Casimir inequalities for the spin-(2, ½, ½) Heisenberg triangular tube

Each cell n ∈ ℤ has spins aₙ, bₙ and cₙ of lengths 2, ½ and ½ (ħ = 1), and

H = Σₙ [aₙ·aₙ₊₁ + bₙ·bₙ₊₁ + cₙ·cₙ₊₁ − 2 (aₙ·bₙ + bₙ·cₙ + aₙ·cₙ)].

Bound the ground-state energy per cell, e, in exact rationals by adding angular momenta.

Bounds and percentage ranges are rounded outwards (lower ends down, upper ends up). The gap and percentages come from the printed bounds.

Averaged over n, let x = ⟨aₙ·aₙ₊₁⟩, y = ⟨bₙ·bₙ₊₁ + cₙ·cₙ₊₁⟩/2, z = ⟨aₙ·bₙ + aₙ·cₙ⟩/2 and u = ⟨bₙ·cₙ⟩, so that e = x + 2y − 4z − 2u. A block here is two groups of spins, with one coupling inside each and one between them. The pairs in a group of total length A add up to [A(A + 1) − Σs(s + 1)]/2, and groups of lengths A ≥ B have a scalar product in [−B(A + 1), AB]. A block's lowest level, averaged over its images under the lattice's symmetries, is a linear inequality on the means, and a linear program combines these.

Single bonds give x ≥ −6, y ≥ −3/4, z ≤ 1 and u ≤ 1/4, so e ≥ −6 − 3/2 − 4 − 1/2 = −12.

Blocks of three spins:
- a₂·(a₁ + a₃) ≥ −2×(4 + 1), so x ≥ −5 (the last optimum had −6).
- b₂·(b₁ + b₃) ≥ −½×(1 + 1), so y ≥ −1/2 (was −3/4).
Then e = x + 2y − 4z − 2u ≥ −5 − 1 − 4 − 1/2 = −21/2 = −10.5. An optimal point is x = −5, y = −1/2, z = 1, u = 1/4. Such blocks of four, five or six gain nothing in x, y, z and u alone.

All two-group blocks of up to six among seven consecutive spins (ordered a₁, b₁, c₁, a₂, …), with 10 unknowns, stay at −21/2.

From above, take products of blocks in which two groups at full length are coupled to their least total spin. The projection theorem gives the moments, and a bond between blocks has their product. Periods of 1, 2 and 3 cells were searched.
- Single spins, repeated every two cells: point a₁, b₁, c₁ up and a₂, b₂, c₂ down. Then x = −4, y = −1/4, z = 1 and u = 1/4, so e ≤ −9.
- Pairs: nothing lower was found.
- Up to four spins: nothing lower was found.

Numerically, locally translation-invariant density matrices on 8 spins certify e ≥ −9.936 (1 s for the best cluster tried), and a matrix-product state of bond dimension 32 certifies e ≤ −9.662 (2 s). The gap between the rational bounds −21/2 and −9 is 1.50, about 16% of |e| ≈ 9.662. By the numerical bounds, the rational lower bound's own error is 37 to 56% of that gap.

The matrix-product state has x = −4.603, y = −0.319, z = 0.982 and u = 0.247 (uncertified). Its excess over −21/2, which includes its own error, is the sum of each inequality's slack times its multiplier:

inequality | slack | multiplier | product
x ≥ −5 | 0.397 | 1 | 0.397
y ≥ −1/2 | 0.181 | 2 | 0.362
z ≤ 1 | 0.018 | 4 | 0.072
u ≤ 1/4 | 0.003 | 2 | 0.006

These products, from the rounded means, add up to 0.837.